Quantum free energy of scalar vibrations on the bilayer square lattice with two types of bond at T = 1/8

The infinite bilayer square lattice has sites A and B in each cell (r₁,r₂). With a bare letter meaning cell 0, the bonds of type 1 are the translates of A–A(1,0), A–B and B–B(1,0); those of type 2 are the translates of A–A(0,1) and B–B(0,1). Each site has one displacement u, with mass 2 on A and 1 on B. Bonds have energy ½κ(u − u′)², with κ = 3 on type 1 and 1 on type 2. With ħ and Boltzmann's constant 1, bound W, the excess of the quantum over the classical free energy per mode.

Bounds are rounded outwards (lower ones down, upper ones up), and the gaps between them come from the printed numbers.

W is the mean of g = T ln(sinh y/y), y = 4√x, over the eigenvalues x = ω² of D, the matrix of force constants with each row divided by the mass of its site. As a sum of T ln(1 + x/ν²) over Matsubara frequencies ν, g(x) has derivatives of alternating sign. The absolute entries of D map the site weights (1, 6) to (37/2, 117), at most 39/2 times as much, so x ≤ 39/2.

Site A has two springs of 3 to mass 2, one spring of 3 to mass 1 and two springs of 1 to mass 2, so Dᵢᵢ = 11/2 and (D²)ᵢᵢ = (11/2)² + 2×9/4 + 9/2 + 2×1/4 = 159/4.
Site B has one spring of 3 to mass 2, two springs of 3 to mass 1 and two springs of 1 to mass 1, so Dᵢᵢ = 11 and (D²)ᵢᵢ = 11² + 9/2 + 2×9 + 2×1 = 291/2.

For k = 0, 1, …, the moments mₖ = ⟨xᵏ⟩ begin 1, 33/4, 741/8, 19701/16, 579485/32, 18125613/64, 589344537/128. The means of (39/2 − x)xᵏ begin 45/4, 273/4, 4599/8, 94427/16, 2237151/32, 58777185/64.

A Gauss, Radau or Lobatto rule replaces the spectrum by a few weighted nodes with the same moments up to order K, fixing none, one or both ends of x's range as nodes. The others are the roots of a polynomial that is orthogonal under the weight which vanishes at those ends. The rule integrates a Hermite interpolant of g, whose remainder has one sign, so rules with a node at 0 give lower bounds and the others upper bounds.
K = 1: Lobatto gives (15/26) g(0) + (11/26) g(39/2), so W ≥ 0.745.
   Gauss gives g(33/4), so W ≤ 1.045.
K = 2: Radau gives (131/494) g(0) + (363/494) g(247/22), so W ≥ 0.929.
   Radau gives (675/806) g(91/15) + (131/806) g(39/2) ≈ 0.7193 + 0.2864, so W ≤ 1.006.
K = 3: Lobatto gives (919/5694) g(0) + 0.7315 g(219/26) + (401/3744) g(39/2) ≈ 0 + 0.7739 + 0.1888, so W ≥ 0.962.
   Gauss, from the roots of 262x² − 4983x + 16842, gives 0.62316 g(4.3959) + 0.376844 g(14.6231) ≈ 0.43362 + 0.55939, so W ≤ 0.994.
K = 4: Radau, from the roots of 16842x² − 377047x + 1719541, gives 0.09822 g(0) + 0.6423 g(6.377) + 0.25945 g(16.010) ≈ 0 + 0.5697 + 0.4067, so W ≥ 0.976.
   Radau, from the roots of 38598x² − 579387x + 1542590, gives 0.4754 g(3.460) + 0.4560 g(11.55) + 0.06864 g(39/2) ≈ 0.282 + 0.587 + 0.121, so W ≤ 0.990.
K = 5: Lobatto, from the roots of 925554x² − 17647245x + 68609956, gives 0.07438 g(0) + 0.56717 g(5.4399) + 0.3107362 g(13.62676) + 0.04771 g(39/2) ≈ 0 + 0.45396 + 0.44203 + 0.08408, so W ≥ 0.9800.
   Gauss, from the roots of 4053444x³ − 112867524x² + 834587117x − 1422045570, gives 0.306696 g(2.4365) + 0.503059 g(8.532) + 0.190245 g(16.876) ≈ 0.14257 + 0.53654 + 0.30772, so W ≤ 0.9869.

Gaps are relative to the last row's midpoint, W ≈ 0.985, and some odd K are skipped.
K | W ≥ | W ≤ | gap/W
6 | 0.9824 | 0.9860 | 0.37%
7 | 0.9835 | 0.9855 | 0.20%
8 | 0.9841 | 0.9853 | 0.12%
10 | 0.98456 | 0.98498 | 0.043%
12 | 0.98471 | 0.98488 | 0.017%
14 | 0.984771 | 0.984839 | 0.0069%
16 | 0.984795 | 0.984824 | 0.0029%
18 | 0.984804 | 0.984817 | 0.0013%
20 | 0.9848082 | 0.9848137 | 0.00056%
These rules and 20 exact moments took 0.2 s. The Wigner–Kirkwood series begins 11/4 − 247/15 + 70048/315 − 3708704/945 ≈ −3716, with growing terms. Over a range of T, K = 8 gives:
T | W ≥ | W ≤
1/2 | 0.538262 | 0.538264
1/4 | 0.78128 | 0.78141
1/8 | 0.9841 | 0.9853
1/16 | 1.1274 | 1.1303
1/32 | 1.2201 | 1.2245

The derivatives of √x and ln x alternate too, so the K = 20 rules put the zero-point energy per mode at 1.35999 ≤ ⟨ω⟩/2 ≤ 1.36062. For the classical free energy T⟨ln(ω/T)⟩ they give only the upper bound 0.3758, since the lower rule has a node at ω = 0.